Casimir inequalities for a spin-½ Heisenberg strip with four sites, one square and two pentagons per cell

Each cell n ∈ ℤ has spins aₙ, bₙ, cₙ and dₙ of length ½ (ħ = 1), and

H = Σₙ [aₙ·bₙ + aₙ·dₙ + aₙ·aₙ₊₁ + bₙ·cₙ + cₙ·aₙ₊₁ + dₙ·cₙ₊₁].

Bound the ground-state energy per cell, e, in exact rationals by adding angular momenta.

Bounds and percentage ranges are rounded outwards (lower ends down, upper ends up), but a fraction's decimal after ≈ is rounded to the nearest. The gap and percentages come from the printed bounds.

Averaged over n, let x = ⟨aₙ·bₙ⟩, y = ⟨aₙ·dₙ⟩, z = ⟨aₙ·aₙ₊₁⟩, u = ⟨bₙ·cₙ⟩, v = ⟨cₙ·aₙ₊₁⟩ and w = ⟨dₙ·cₙ₊₁⟩, so that e = x + y + z + u + v + w. A block here is two groups of spins, with one coupling inside each and one between them. The pairs in a group of total length A add up to [A(A + 1) − Σs(s + 1)]/2, and groups of lengths A ≥ B have a scalar product in [−B(A + 1), AB]. A block's lowest level is a linear inequality on the means, and a linear program combines these.

Single bonds give x ≥ −3/4, y ≥ −3/4, z ≥ −3/4, u ≥ −3/4, v ≥ −3/4 and w ≥ −3/4, so e ≥ −3/4 − 3/4 − 3/4 − 3/4 − 3/4 − 3/4 = −9/2 = −4.5.

Blocks of three spins:
- a₂·(c₁ + b₂) ≥ −½×(1 + 1), so x + v ≥ −1 (the last optimum had −3/2).
- a₁·(d₁ + a₂) ≥ −½×(1 + 1), so y + z ≥ −1 (was −3/2).
- c₂·(d₁ + b₂) ≥ −½×(1 + 1), so u + w ≥ −1 (was −3/2).
Then e = (x + v) + (y + z) + (u + w) ≥ −1 − 1 − 1 = −3. An optimal point is x = −1/2, y = −1/2, z = −1/2, u = −1/2, v = −1/2, w = −1/2.

Blocks of four spins:
- a₁·(b₁ + d₁ + a₂) ≥ −½×(3/2 + 1), so x + y + z ≥ −5/4 (was −3/2).
- c₂·(d₁ + b₂ + a₃) ≥ −½×(3/2 + 1), so u + v + w ≥ −5/4 (was −3/2).
Then e = (x + y + z) + (u + v + w) ≥ −5/4 − 5/4 = −5/2 = −2.5. An optimal point is x = −3/4, y = −1/4, z = −1/4, u = −1/4, v = −1/4, w = −3/4. Such blocks of five or six gain nothing in x, y, z, u, v and w alone.

Bring in the uncoupled p = ⟨aₙ·cₙ⟩ and q = ⟨aₙ·cₙ₊₁⟩, which must cancel in the end:
- a₂·(c₁ + b₂ + d₂ + a₃) ≥ −½×(2 + 1), so x + y + z + v ≥ −3/2.
- a₂·(a₁ + c₁ + b₂ + d₂ + a₃) ≥ −½×(5/2 + 1), so x + y + 2z + v ≥ −7/4.
- (a₁ + b₁ + c₁)² ≥ 3/4 (spin ½ or more) puts its three pairs' sum at or above (3/4 − 3×3/4)/2, so x + u + p ≥ −3/4.
- (a₁ + d₁ + c₂)² ≥ 3/4 (spin ½ or more) puts its three pairs' sum at or above (3/4 − 3×3/4)/2, so y + w + q ≥ −3/4.
- With a₁ + a₂ of length 0 or 1, −2 c₂·(a₁ + a₂) + a₁·a₂ is at least 0 − 3/4 = −3/4 or −1 + 1/4 = −3/4, so z − 2p − 2q ≥ −3/4.
Then e = (1/4)(x + y + z + v) + (1/4)(x + y + 2z + v) + (1/2)(x + u + p) + (1/2)(y + w + q) + (1/4)(z − 2p − 2q) + (1/2)(u + v + w) ≥ −3/8 − 7/16 − 3/8 − 3/8 − 3/16 − 5/8 = −19/8 = −2.375. An optimal point is x = −5/8, y = −1/4, z = −1/4, u = −3/8, v = −3/8, w = −1/2, p = 1/4, q = 0.

All two-group blocks of up to six among nine consecutive spins (ordered a₁, b₁, c₁, d₁, a₂, …), with 32 unknowns, give e ≥ −2.2451 from 27 inequalities, a separate certificate that is not printed. The uncoupled p and q were picked with hindsight, by trying subsets of the means in this program's certificate.

From above, take products of blocks in which two groups at full length are coupled to their least total spin. The projection theorem gives the moments, and a bond between blocks has their product. Periods of 1 and 2 cells were searched.
- Single spins, repeated every two cells: point a₁, c₁, d₁, b₂, d₂ up and b₁, a₂, c₂ down. Then x = −1/4, y = (1/4 − 1/4)/2 = 0, z = −1/4, u = −1/4, v = −1/4 and w = (−1/4 + 1/4)/2 = 0, so e ≤ −1.
- Pairs, repeated every cell: couple a₁ with b₁ to a singlet, so that ⟨a₁·b₁⟩ = −3/4; likewise d₁ with c₂. Then x = −3/4, y = 0, z = 0, u = 0, v = 0 and w = −3/4, so e ≤ −3/2 = −1.5.
- Up to five spins, repeated every two cells: couple d₁ + b₂ + a₃ (spin 3/2) with a₂ + c₂ (spin 1) to total spin ½, pointing up, so that, for example, ⟨d₁·a₂⟩ = −5/12, ⟨dᶻ₁⟩ = 5/18 and ⟨aᶻ₂⟩ = −1/6; couple d₂ + b₃ (spin 1) with c₃ to total spin ½, pointing down, so that, for example, ⟨d₂·c₃⟩ = −1/2, ⟨dᶻ₂⟩ = −1/3 and ⟨cᶻ₃⟩ = 1/6. Then x = (−5/54 − 5/12)/2 = −55/216, y = (25/324 + 1/18)/2 = 43/648, z = (−5/108 − 5/12)/2 = −25/108, u = (−1/2 − 5/12)/2 = −11/24, v = (−1/36 − 5/12)/2 = −2/9 and w = (−5/12 − 1/2)/2 = −11/24, so e ≤ −505/324 ≈ −1.5586.

Numerically, locally translation-invariant density matrices on 11 spins certify e ≥ −2.007 (0.8 s for the best cluster tried), and a matrix-product state of bond dimension 32 certifies e ≤ −1.924 (3 s). The gap between the rational bounds −2.2451 (from all two-group blocks) and −505/324 is 0.686, about 36% of |e| ≈ 1.924. By the numerical bounds, the rational lower bound's own error is 34 to 47% of that gap.

The matrix-product state has x = −0.446, y = −0.211, z = −0.177, u = −0.301, v = −0.295, w = −0.495, p = 0.116 and q = 0.077 (uncertified). Its excess over −19/8 is the sum of each inequality's slack times its multiplier:

inequality | slack | multiplier | product
x + y + z + v ≥ −3/2 | 0.371 | 1/4 | 0.093
x + y + 2z + v ≥ −7/4 | 0.444 | 1/4 | 0.111
x + u + p ≥ −3/4 | 0.119 | 1/2 | 0.060
y + w + q ≥ −3/4 | 0.121 | 1/2 | 0.061
z − 2p − 2q ≥ −3/4 | 0.187 | 1/4 | 0.047
u + v + w ≥ −5/4 | 0.159 | 1/2 | 0.080

These products, from the rounded means, add up to 0.452.

With coupling J on the w bonds, e = x + y + z + u + v + Jw. Keep to coupled pairs. Other blocks can then be used too:
- c₁·(b₁ + a₂) ≥ −½×(1 + 1), so u + v ≥ −1.

J | optimal x, y, z, u, v, w | e ≥
0 to 1 | −1/4, −3/4, −1/4, −3/4, −1/4, −1/4 | −9/4 − (1/4)J
1 to 4 | −3/4, −1/4, −1/4, −1/4, −1/4, −3/4 | −7/4 − (3/4)J